Exact dimer ground states of a spin-(½, ½, 2, 2) chain with two dimers per cell

Each cell n ∈ ℤ has spins aₙ, bₙ, cₙ and dₙ of lengths ½, ½, 2 and 2 (ħ = 1), in that order. With Tₙ = aₙ + bₙ and Uₙ = cₙ + dₙ,

H = D + λV, D = Σₙ [0.5 Tₙ² + 0.5 Uₙ²], V = Σₙ [dₙ·Tₙ + dₙ·Uₙ₊₁ + bₙ·Uₙ + 2 aₙ₊₁·Uₙ].

Singlets on these dimers have energy 0. Bracket the range −λ₋ ≤ λ ≤ λ₊ in which no state is lower.

Bounds are rounded outwards (lower ones down, upper ones up), but values after ≈ are rounded to the nearest. Percentages come from the printed bounds.

If C is a spin, or a sum of spins, outside a dimer of total spin T, and has length at most ℓ, then −r T²/2 ≤ C·T ≤ ℓ T²/2, with r = 1 for ℓ = ½ and ℓ + 1 otherwise, the triplet being the worst case. H ≥ 0 as long as each dimer's term in D pays for its terms in λV.

For λ > 0, the terms of V, grouped by dimer, obey dₙ·Tₙ ≥ −3 Tₙ²/2 and (dₙ₋₁ + bₙ + aₙ₊₁)·Uₙ + aₙ₊₁·Uₙ ≥ −(4 + 1) Uₙ²/2, so λ₊ ≥ 1/5.

Any state with ⟨λV⟩ < 0 wins once |λ| > ⟨D⟩/|⟨V⟩|. Trial states that gained little or nothing are left out. As a product state that repeats every two cells, couple a₁ with b₁ to a singlet, so that ⟨a₁·b₁⟩ = −3/4; couple c₁ + a₂ (spin 5/2) with d₁ to total spin ½, pointing up, so that ⟨c₁·d₁⟩ = −28/5, ⟨d₁·a₂⟩ = −7/5, ⟨cᶻ₁⟩ = 14/15, ⟨aᶻ₂⟩ = 7/30 and ⟨dᶻ₁⟩ = −2/3; couple b₂ + c₂ (spin 5/2) with d₂ to total spin ½, pointing up, so that ⟨b₂·d₂⟩ = −7/5, ⟨c₂·d₂⟩ = −28/5, ⟨bᶻ₂⟩ = 7/30, ⟨cᶻ₂⟩ = 14/15 and ⟨dᶻ₂⟩ = −2/3. Per cell this has ⟨D⟩ = 361/450 and ⟨V⟩ = −14/9, so λ₊ ≤ 361/700 ≈ 0.5157. The best state of a finite run, with singlets elsewhere, gives λ₊ ≤ 0.4230 on c₁…d₂ (total spin 0) and 0.3822 on c₁…b₃ (1). Matrix-product states of bond dimension χ give λ₊ ≤ 1.8431/5.2499 ≤ 0.3511 (χ = 8), 0.9150/2.8413 ≤ 0.3221 (χ = 16) and 0.8486/2.6681 ≤ 0.3181 (χ = 32). Sharing each term among its copies in a cluster, equally or optimally, gives these lower bounds on λ₊:

best cluster tried of each length | equal shares | optimized | short of 0.3181 by | time
c₁…d₂ | 0.255 | 0.262 | 18% | 0.1 s
b₁…d₂ | 0.254 | 0.262 | 18% | 0.5 s
a₁…d₂ | 0.259 | 0.269 | 15% | 3 s

So 0.269 ≤ λ₊ ≤ 0.3181. The lower bound comes from the row a₁…d₂, and the upper from the state with χ = 32, by separate certificates that are not printed.

For λ < 0, the terms of −V, grouped by dimer, obey −dₙ·Tₙ ≥ −2 Tₙ²/2 and −(dₙ₋₁ + bₙ + aₙ₊₁)·Uₙ − aₙ₊₁·Uₙ ≥ −(3 + 1/2) Uₙ²/2, so λ₋ ≥ 2/7.

As a product state that repeats every cell, couple a₁ + d₁ (spin 5/2) with c₁ to total spin ½, pointing up, so that ⟨a₁·c₁⟩ = −7/5, ⟨c₁·d₁⟩ = −28/5, ⟨aᶻ₁⟩ = 7/30, ⟨dᶻ₁⟩ = 14/15 and ⟨cᶻ₁⟩ = −2/3; point b₁ up. Per cell this has ⟨D⟩ = 19/15 and ⟨V⟩ = 148/75, so λ₋ ≤ 95/148 ≈ 0.6419. Finite runs give λ₋ ≤ 0.5876 on c₁…d₂ (total spin 1) and 0.4996 on c₁…b₃ (1). Matrix-product states give λ₋ ≤ 3.4955/7.3201 ≤ 0.4776 (χ = 4), 2.1436/4.8448 ≤ 0.4425 (χ = 8), 0.9839/2.3223 ≤ 0.4237 (χ = 16) and 0.8984/2.1394 ≤ 0.42 (χ = 32). Clusters give these lower bounds on λ₋:

best cluster tried of each length | equal shares | optimized | short of 0.42 by | time
c₁…d₂ | 0.324 | 0.366 | 13% | 0.2 s
c₁…a₃ | 0.276 | 0.366 | 13% | 0.8 s
a₁…d₂ | 0.332 | 0.370 | 12% | 3 s

So 0.37 ≤ λ₋ ≤ 0.42. The lower bound comes from the row a₁…d₂, and the upper from the state with χ = 32, by separate certificates that are not printed.